Band bottom of a hexagonal array of quantum dots with plane group p3

A particle in the infinite continuum has H = −∇²/(4π²) + V. The cell is spanned by two unit vectors 120° apart. With centres in fractional coordinates, V = −12 in discs of radius 0.17 centred at (0.4, 0.35), (0.65, 0.05) and (0.95, 0.6); and V = 0 elsewhere. Bound its least energy E₀.

Bounds are rounded outwards (lower ones down, upper ones up), and each term in a sum's upper bound is rounded up. Percentage widths come from the printed numbers.

The discs fill f = 3×π×0.17²/(√3/2) ≈ 0.314513 of the cell. So ⟨V⟩ ≈ −3.7742, its variance is σ² ≈ 31.046, and −12 ≤ E₀ ≤ −3.77. Wave vectors are listed in the reciprocal basis, so exp(2πi G·r) is periodic for integers G = (h, j), and |G|² = (4/3)[h² + hj + j²]. The ground state is periodic, and every wave but the constant has kinetic energy t = |G|² ≥ 4/3. Temple's bound fails, since 4/3 − 12 doesn't exceed ⟨V⟩. Capping all those t at 4/3 lowers H to 4/3 + V minus 4/3 times the projector on the constant. So E is a lower bound if 4/3 + V − E is positive, with harmonic mean at least 4/3. At E = −11.12 that mean is 1/(0.314513/(4/3 − 0.88) + 0.685487/(4/3 + 11.12)) ≈ 1.335.

The Fourier coefficients are V(G) = V f F S, where F = 2J₁(x)/x at x = 2π|G| × radius, and S is the mean of exp(−2πi G·r) over the centres. Let w sum |V(G)|² over a set of equivalent G, so that by Parseval the w total σ². Off the constant, H ≥ t − 12, so by the Schur complement any E below −32/3 with Σ w/(t − 12 − E) ≤ ⟨V⟩ − E is a lower bound. Try E = −11.84, with F and w calculated from unrounded values:

G | count | t | x | F | S | w | w/(t − 0.16) ≤
(1, 0) | 6 | 4/3 | 1.23 | 0.822 | −0.149 + 0.177i | 3.0754 | 2.622
(1, 1) | 6 | 4 | 2.14 | 0.528 | −0.420 + 0.753i | 17.744 | 4.621
(2, 0) | 6 | 16/3 | 2.47 | 0.410 | 0.270 + 0.196i | 1.593 | 0.308
(1, 2) | 6 | 28/3 | 3.26 | 0.144 | 0.466 − 0.132i | 0.418 | 0.046
(2, 1) | 6 | 28/3 | 3.26 | 0.144 | −0.333 − 0.539i | 0.717 | 0.079
(3, 0) | 6 | 12 | 3.70 | 0.029 | 0.616 + 0.056i | 0.0276 | 0.003
(2, 2) | 6 | 16 | 4.27 | −0.076 | −0.333 − 0.392i | 0.132 | 0.009
(1, 3) | 6 | 52/3 | 4.45 | −0.097 | −0.214 + 0.547i | 0.280 | 0.017
(3, 1) | 6 | 52/3 | 4.45 | −0.097 | −0.301 | 0.0732 | 0.005

The remaining 6.986, or 23% of σ², has t ≥ 64/3 and adds at most 0.330. The total, 8.040, is under ⟨V⟩ − E ≥ 8.065, so E₀ ≥ −11.84, which is worse than −11.12.

In real space, cut out a disc of radius 0.238 around each dot, with a free (Neumann) wall, which can only lower the energy. These don't overlap, and H ≥ 0 between them. At E = −9.14 the radial solution J₀(qr) has q ≈ 10.626, no node, and u′/u ≈ −18.38 at r = 0.17. The outer solution, with decay rate 18.996 and no slope at the wall, has the lower value −18.44 there. Joined, they make a positive u with Hu ≥ Eu, so E₀ ≥ −9.14, which is better than −11.12.

Now keep all waves below t = Λ, and write [g] for a function's matrix in them. Schur's bound subtracts ([V²] − [V]²)/(Λ − 12 − E) from [V]. Capping the kinetic energy at Λ replaces [V] by [1/(Λ + V − E)]⁻¹ − Λ + E, since a positive g is at least [1/g]⁻¹. Either way, E is a lower bound if t plus that matrix has no eigenvalue below E.

waves | Λ | Ritz (upper) | Schur | capped | width/(⟨V⟩ − E₀) | time
1 | 4/3 | −3.77 | −13.78 | −11.12 | 141% | 4 ms
7 | 4 | −6.15 | −12.97 | −9.82 | 71% | 5 ms
19 | 28/3 | −8.37 | −10.30 | −9.27 | 17% | 5 ms
73 | 28 | −8.94 | −9.09 | −9.05 | 2.1% | 18 ms
199 | 76 | −8.968 | −8.998 | −8.995 | 0.52% | 0.1 s
595 | 676/3 | −8.9760 | −8.9813 | −8.9811 | 0.098% | 2.3 s

So −8.9811 ≤ E₀ ≤ −8.9760. The table's percentages take ⟨V⟩ − E₀ as 5.2018. From 73 waves on, the width falls about as Λ^−1.5. The Ritz state has kinetic energy 2.2, and 93% of its weight in the discs, which fill 31%.

Second-order perturbation theory has Σw/t ≈ 2.307 + 4.436 + 0.299 + 0.045 + 0.077 + 0.002 + 0.008 + 0.016 + 0.004, plus at most 0.328. Its energy, in [−11.30, −10.96], is provably too low.

At other strengths:

V scaled by | ⟨V⟩ | capped, one wave | E₀ from 199 waves
−1 | 3.77 | 0.38 | [1.066, 1.077]
0.25 | −0.94 | −2.24 | [−1.439, −1.435]
1 | −3.77 | −11.12 | [−8.995, −8.968]
4 | −15.10 | −47.10 | [−44.16, −44.02]